The equation of state of the Kondo lattice model on the kagome lattice

Spin-½ electrons move on an infinite two-dimensional lattice with sites A, B and C in each cell. Each site i also has a localized spin ½, labelled i′. Each cell's bonds, with the far end's cell offset in brackets, are A–B, A–C, B–C, B–A(1,0), C–A(0,1), B–C(1,−1). Each site has four bonds.

  H = −Σ_bonds t T_ij + Σ_sites J_K S_i·S_i′,

with T_ij = Σ_σ (c†_iσ c_jσ + h.c.), n_i = n_i↑ + n_i↓ and S_i the spin at i. Here t = 1 and J_K = 0.5. Let e(n) be the ground-state energy per site at n electrons per site. What do bounds on it prove about the chemical potential, the charge gap at n = 2/3 and phase separation?

Bounds are rounded outwards (lower ones down, upper ones up), the lines' intercepts down and trial values Φ up. Percentages come from the printed numbers.

Lower bounds come from Anderson's argument. In a symmetry-averaged state equivalent terms have equal means, so one cell of H − μ Σ n_i has the same mean as any cluster operator h with the same total coefficient for each type of term. That mean is at least the lowest level of h over all particle numbers. All sites are equivalent. The coefficients are optimized on the sites A00 B00 C00, and then on A01 B01 C01 C10 A11, there with T_ij and S_i·S_j allowed on further pairs, in 3 s a point. Sites are named by position, so B10 is site B of cell (1,0). Upper bounds are from mean-field states or strips in matrix-product states of bond dimension up to 64. The gap between the two is given relative to the energy that the upper bound gains over uncorrelated sites, filled at random so as to minimize just the on-site terms.

At n = 2/3, with sites numbered from 1 as listed, the coefficients on three sites, at μ = 0, round to
  h = −6(T_12 + T_13 + T_23)/3 + 1.5(S_1·S_1′ + S_2·S_2′ + S_3·S_3′)/3.
With 0, 1, 2, … electrons the lowest levels are about 0.00, −4.22, −8.015, −6.40, −4.58, −2.38, 0.00. The proved minimum gives e ≥ −8.0149/3 ≥ −2.672.

The table's other lower bounds, including all those on 5 sites, come from separate certificates that are not shown. Unless stated otherwise, what follows uses the better lower bound in each row. Each certificate holds at every density, as a line of slope μ below e(n).
n | lower bound, 3 sites | lower bound, 5 sites | upper bound | uncorrelated sites | gap | the better bound's line
1/3 | −1.406 | −1.350 | −1.064 | −0.125 | 30% | −0.072 − 3.834n
2/3 | −2.672 | −1.897 | −1.718 | −0.250 | 12% | −1.417 − 0.72n
1 | −2.134 | −2.013 | −1.732 | −0.375 | 21% | −2.63 + 0.617n
4/3 | −1.526 | −1.450 | −1.341 | −0.250 | 10% | −3.872 + 1.816n
5/3 | −0.792 | −0.768 | −0.708 | −0.125 | 10% | −4.433 + 2.199n
Exactly, e(0) = 0 and e(2) = 0.

Since e is convex, its slopes on either side of n lie between those of any chords to a lower and a higher density. The best chords give:
  n = 1/3: μ ≥ (−1.350 − 0)/(1/3) ≥ −4.05 and μ ≤ (−1.718 + 1.350)/(1/3) ≤ −1.10
  n = 2/3: μ ≥ (−1.897 + 1.064)/(1/3) ≥ −2.50 and μ ≤ (−1.732 + 1.897)/(1/3) ≤ 0.50
  n = 1: μ ≥ (−2.013 + 1.718)/(1/3) ≥ −0.89 and μ ≤ (−0.708 + 2.013)/(2/3) ≤ 1.96
  n = 4/3: μ ≥ (−1.450 + 1.732)/(1/3) ≥ 0.84 and μ ≤ (0 + 1.450)/(2/3) ≤ 2.18
  n = 5/3: μ ≥ (−0.768 + 1.341)/(1/3) ≥ 1.71 and μ ≤ (0 + 0.768)/(1/3) ≤ 2.31
The charge gap at n = 2/3, the jump of the slope, is at most 0.50 + 2.50 = 3. Chords cannot show that it is positive.

If two densities coexist, e is linear between them. That rules out these pairs, and any that enclose them:
  0 and 2/3: mixed with weights 1/2 and 1/2, they have energy at least −0.949, but e(1/3) ≤ −1.064;
  1/3 and 1: mixed with weights 1/2 and 1/2, they have energy at least −1.682, but e(2/3) ≤ −1.718;
  2/3 and 4/3: mixed with weights 1/2 and 1/2, they have energy at least −1.674, but e(1) ≤ −1.732;
  1 and 2: mixed with weights 1/3 and 2/3, they have energy at least −0.671, but e(5/3) ≤ −0.708.

At a given μ the density minimizes e − μn. A line a + sn and a trial value Φ of e − μn then require a + (s − μ)n ≤ Φ.
  At μ = −2.5 the state with n = 1/3 reaches −0.230, so n ≥ (−0.230 + 0.072)/(−3.834 + 2.5) ≥ 0.11 and n ≤ (−0.230 + 1.417)/(−0.72 + 2.5) ≤ 0.67.
  At μ = −1.5 the state with n = 2/3 reaches −0.718, so n ≥ (−0.718 + 0.072)/(−3.834 + 1.5) ≥ 0.27 and n ≤ (−0.718 + 1.417)/(−0.72 + 1.5) ≤ 0.90.
  At μ = 0 the state with n = 1 reaches −1.732, so n ≥ (−1.732 + 1.417)/(−0.72) ≥ 0.43 and n ≤ (−1.732 + 3.872)/1.816 ≤ 1.18.
  At μ = 1 the state with n = 1 reaches −2.732, so n ≥ (−2.732 + 1.417)/(−0.72 − 1) ≥ 0.76 and n ≤ (−2.732 + 3.872)/(1.816 − 1) ≤ 1.40.